Ground-state energy of a 4:1:2 mixture of parallel dipoles with Z = 1, 4 and 20 in 2 dimensions

Classical parallel dipoles of the species P, Q and R, with moments Z = 1, 4 and 20, fill a plane in the proportions 4:1:2. The pair energy is Z_i Z_j/r³. The dipoles are normal to the plane, and there is one per unit area on average. Bound E₀, the infimum of the energy per formula unit P₄QR₂ over all periodic arrangements, with any cell.

Bounds are rounded outwards (lower ones down, upper ones up). Gaps and other differences come from the printed bounds.

Write 1/r³ = (2/√π) ∫ √τ exp(−τr²) dτ. Each Gaussian is nonnegative and so is its transform, so it contributes at least the larger of 0 and ½[(2304/7)π/τ − 820], from the mean density and ΣZ² = 820. They cross at τ = (576/1435)π. Integrating gives Onsager's smearing bound, E₀ ≥ (4π/3) × 820 × (576/1435)^(3/2) ≥ 873.

A crystal with the energy ε per particle at density 1 has ερ^(3/2) at density ρ. Coexisting crystals at equal pressure then have the mean energy ⟨ε^(2/5)⟩^(5/2), so the table gives ε^(2/5). It has the pure crystals and the best compounds tried (overall or for this composition), whose free parameters are tuned within a range.
formula | structure type | if unmixed | change | value, at most
P | triangular | – | – | 1.816362
Q | triangular | – | – | 5.506180
R | triangular | – | – | 19.953834
PR | checkerboard | 10.885098 | −0.14 | 10.746434
P₂R | double rows (b/a = 2) | 7.862186 | −0.18 | 7.685229
P₂R | centred honeycomb | 7.862186 | −0.18 | 7.685262
Q₂R | double rows (b/a = 2.58) | 10.322065 | −0.13 | 10.194969
P₃R | centred kagome | 6.350730 | −0.12 | 6.229246
P₄R | squares in squares | 5.443856 | −0.18 | 5.267396
Q₄R | squares in squares | 8.395711 | −0.10 | 8.291804
P₆R | triangles in triangles | 4.407429 | −0.18 | 4.232272
The lowest combination with the right composition is P₂R + (1/2) Q₂R + (1/2) P₄R, with E ≤ 1028.55. Here P₂R is c2mm with a = 1.770 and b/a = 2, P at (0, 0.307), R at (0, 0). Here Q₂R is c2mm with a = 1.796 and b/a = 2.576, Q at (0, 0.293), R at (0, 0). Here P₄R is p4mm with a = 1.892, R at (0, 0), P at (0.271, 1/2).

More generally, replace each pair energy by a smooth h_ij(r) that is no larger. If the matrix of Fourier transforms ĥ_ij(k) is positive semidefinite, the sum of h over all pairs and self-pairs is a sum of squares over k, so keeping k = 0 alone gives E₀ ≥ [Σ n_i n_j ĥ_ij(0)/7 − Σ n_i h_ii(0)]/2, where n = 4, 1, 2. A semidefinite program takes h_ij as a Gaussian-smoothed pair energy plus a polynomial in r² times a Gaussian, and interval arithmetic verifies it. Its dual is the relaxed optimum, a set of neighbour shells (uncertified, and counted only above 0.02 neighbours) that no crystal need have. The table has the nearest shell of the pairs with R. Gaps are relative to the size of the upper bound.
method | R around P | R around Q | R around R | lower bound | gap | seconds (per Gaussian width)
Gaussians | – | – | – | 873 | 15% | –
degree 3 | 3.5 at 1.18 | 107 at 1.83 | – | 1013.6 | 1.5% | 1.4
degree 7 | 2.89 at 1.12 | 3.77 at 1.35 | 3.39 at 1.84 | 1022.95 | 0.54% | 2.5
degree 15 | 2.84 at 1.12 | 3.84 at 1.35 | 2.62 at 1.81 | 1023.43 | 0.50% | 4.6
degree 25 | 2.83 at 1.12 | 3.84 at 1.35 | 2.63 at 1.81 | 1023.44 | 0.50% | 10
So 1023.44 ≤ E₀ ≤ 1028.55. For comparison, P₂R has 2 P around P at 0.97, 1 R around P at 1.09 and 2 R around R at 1.77; Q₂R has 2 Q around Q at 0.98, 2 R around Q at 1.31 and 2 R around R at 1.80; P₄R has 2 P around P at 0.61, 2 R around P at 1.08 and 4 R around R at 1.89.

Do the species mix? For one species with Z = 1 at density 1, the same method proves an energy ε of at least 4.4463725 per particle. By scaling, a fully separated state, whatever its crystals, has E ≥ 7[Σ n (Z²ε)^(2/5)/7]^(5/2) ≥ 1087.55, and the pure crystals above give E ≤ 1087.56. The combination above is lower, so mixing saves between 59 and 64.12 per formula unit.